Temple–Kato bounds from the top down for a particle on the 4-sphere

(a) A particle on the unit 4-sphere has H = −∇² + V with V = −4 cos θ + (1/4) cos²θ + 4 cos³θ (ħ²/2m = 1), where θ is the angle from a pole. E₀ < E₁ < … are its levels among functions of θ alone. Starting from a crude lower bound on E₂, enclose E₁ and then E₀.
(b) As in (a), with V = −4 cos θ + (1/2) cos²θ + 4 cos³θ.

Bounds are rounded outwards (lower ones down, upper ones up), and energy variances are rounded up. Gaps and percentages come from the rounded numbers as printed.

(a) Here ∇²ψ = ψ″ + 3ψ′ cot θ, with weight sin³θ. With c = cos θ ∈ [−1, 1], V = 4c³ + c²/4 − 4c.

Without V, level n is n(n + 3). Since
  V + 3/2 = 4c³ + c²/4 − 4c + 3/2 = (c − 7/12)²(4c + 983/237) + (243/316)(c − 55/162)² ≥ 0
min–max gives E₂ ≥ 10 − 3/2 = 17/2.

Write η for a state's mean energy and σ² for its variance. For χ = −1/8 + c + c²/8, (H − 4)χ = c⁵/2 + 129c⁴/32 − 3c³/4 − 105c²/32 + c/2 + 1/4. Averaging over the normalized measure, ⟨cⁿ⁺²⟩/⟨cⁿ⟩ = (n + 1)/(n + 5) and odd moments vanish, so ⟨c²⟩ = 1/5, ⟨c⁴⟩ = 3/35, ⟨c⁶⟩ = 1/21, ⟨c⁸⟩ = 1/33 and ⟨c¹⁰⟩ = 3/143. Then
  ‖χ‖² = ⟨c⁴/64 + c³/4 + 31c²/32 − c/4 + 1/64⟩ = 3/2240 + 31/160 + 1/64 = 59/280
  (χ, (H − 4)χ) = ⟨c⁷/16 + 257c⁶/256 + 31c⁵/8 − 213c⁴/128 − 25c³/8 + 241c²/256 + 3c/16 − 1/32⟩ = 257/5376 − 639/4480 + 241/1280 − 1/32 = 209/3360
  ‖(H − 4)χ‖² = ⟨c¹⁰/4 + 129c⁹/32 + 15873c⁸/1024 − 597c⁷/64 − 13001c⁶/512 + 589c⁵/64 + 12321c⁴/1024 − 117c³/32 − 89c²/64 + c/4 + 1/16⟩ = 3/572 + 481/1024 − 13001/10752 + 36963/35840 − 89/320 + 1/16 = 31331/384384
so η₁ = 4 + (209/3360)/(59/280) = 3041/708 and σ₁² = (31331/384384)/(59/280) − (209/708)² < 0.3. As (H − E₁)(H − 17/2) ≥ 0, E₁ ≥ 3041/708 − 0.3/(17/2 − 3041/708) > 4.223.

Now E₁ ≥ 21/5 serves in Temple's inequality for the lowest level. For ψ = 1 + c/2, Hψ = 2c⁴ + 33c³/8 − 7c²/4 − 2c. With the same moments,
  ‖ψ‖² = ⟨c²/4 + c + 1⟩ = 1/20 + 1 = 21/20
  (ψ, Hψ) = ⟨c⁵ + 65c⁴/16 + 13c³/4 − 11c²/4 − 2c⟩ = 39/112 − 11/20 = −113/560
  ‖Hψ‖² = ⟨4c⁸ + 33c⁷/2 + 641c⁶/64 − 359c⁵/16 − 215c⁴/16 + 7c³ + 4c²⟩ = 4/33 + 641/1344 − 129/112 + 4/5 = 18211/73920
so η = (−113/560)/(21/20) = −113/588 and σ² = (18211/73920)/(21/20) − (113/588)² < 0.198. Thus E₀ ≥ −113/588 − 0.198/(21/5 + 113/588) > −0.238.

Since E₀ ≤ −113/588, also (H + 113/588)(H − E₁) ≥ 0, and χ gives Kato's E₁ ≤ 3041/708 + 0.3/(3041/708 + 113/588) < 4.363.

So −0.238 ≤ E₀ ≤ −0.192, a gap of 3.7% of the zero-point energy (1.26). Numerically (uncertified) E₀ ≈ −0.2038. On the same scale the lower bound misses it by 2.7%, and the upper by 0.94%. The interval 4.223 ≤ E₁ ≤ 4.363, around the numerical 4.2724, is 3.1% of the numerical spacing.

(b) With c = cos θ ∈ [−1, 1], V = 4c³ + c²/2 − 4c.

Without V, level n is n(n + 3). Since
  V + 3/2 = 4c³ + c²/2 − 4c + 3/2 = 4(c − 1/2)²(c + 1) + (1/2)(1 − c)² ≥ 0
min–max gives E₂ ≥ 10 − 3/2 = 17/2.

For χ = −1/6 + c + c²/6, (H − 4)χ = 2c⁵/3 + 49c⁴/12 − 5c³/6 − 37c²/12 + 2c/3 + 1/3. Averaging over the normalized measure, ⟨cⁿ⁺²⟩/⟨cⁿ⟩ = (n + 1)/(n + 5) and odd moments vanish, so ⟨c²⟩ = 1/5, ⟨c⁴⟩ = 3/35, ⟨c⁶⟩ = 1/21, ⟨c⁸⟩ = 1/33 and ⟨c¹⁰⟩ = 3/143. Then
  ‖χ‖² = ⟨c⁴/36 + c³/3 + 17c²/18 − c/3 + 1/36⟩ = 1/420 + 17/90 + 1/36 = 23/105
  (χ, (H − 4)χ) = ⟨c⁷/9 + 97c⁶/72 + 23c⁵/6 − 73c⁴/36 − 17c³/6 + 89c²/72 + 2c/9 − 1/18⟩ = 97/1512 − 73/420 + 89/360 − 1/18 = 31/378
  ‖(H − 4)χ‖² = ⟨4c¹⁰/9 + 49c⁹/9 + 249c⁸/16 − 131c⁷/12 − 1699c⁶/72 + 397c⁵/36 + 1601c⁴/144 − 14c³/3 − 29c²/18 + 4c/9 + 1/9⟩ = 4/429 + 83/176 − 1699/1512 + 1601/1680 − 29/90 + 1/9 = 53569/540540
so η₁ = 4 + (31/378)/(23/105) = 1811/414 and σ₁² = (53569/540540)/(23/105) − (155/414)² < 0.313. As (H − E₁)(H − 17/2) ≥ 0, E₁ ≥ 1811/414 − 0.313/(17/2 − 1811/414) > 4.298.

Now E₁ ≥ 17/4 serves in Temple's inequality for the lowest level. For ψ = 1 + c/2, Hψ = 2c⁴ + 17c³/4 − 3c²/2 − 2c. With the same moments,
  ‖ψ‖² = ⟨c²/4 + c + 1⟩ = 1/20 + 1 = 21/20
  (ψ, Hψ) = ⟨c⁵ + 33c⁴/8 + 7c³/2 − 5c²/2 − 2c⟩ = 99/280 − 1/2 = −41/280
  ‖Hψ‖² = ⟨4c⁸ + 17c⁷ + 193c⁶/16 − 83c⁵/4 − 59c⁴/4 + 6c³ + 4c²⟩ = 4/33 + 193/336 − 177/140 + 4/5 = 285/1232
so η = (−41/280)/(21/20) = −41/294 and σ² = (285/1232)/(21/20) − (41/294)² < 0.201. Thus E₀ ≥ −41/294 − 0.201/(17/4 + 41/294) > −0.186.

Since E₀ ≤ −41/294, also (H + 41/294)(H − E₁) ≥ 0, and χ gives Kato's E₁ ≤ 1811/414 + 0.313/(1811/414 + 41/294) < 4.444.

So −0.186 ≤ E₀ ≤ −0.139, a gap of 3.8% of the zero-point energy (1.23). Numerically (uncertified) E₀ ≈ −0.1507. On the same scale the lower bound misses it by 2.9%, and the upper by 0.95%. The interval 4.298 ≤ E₁ ≤ 4.444, around the numerical 4.3742, is 3.2% of the numerical spacing.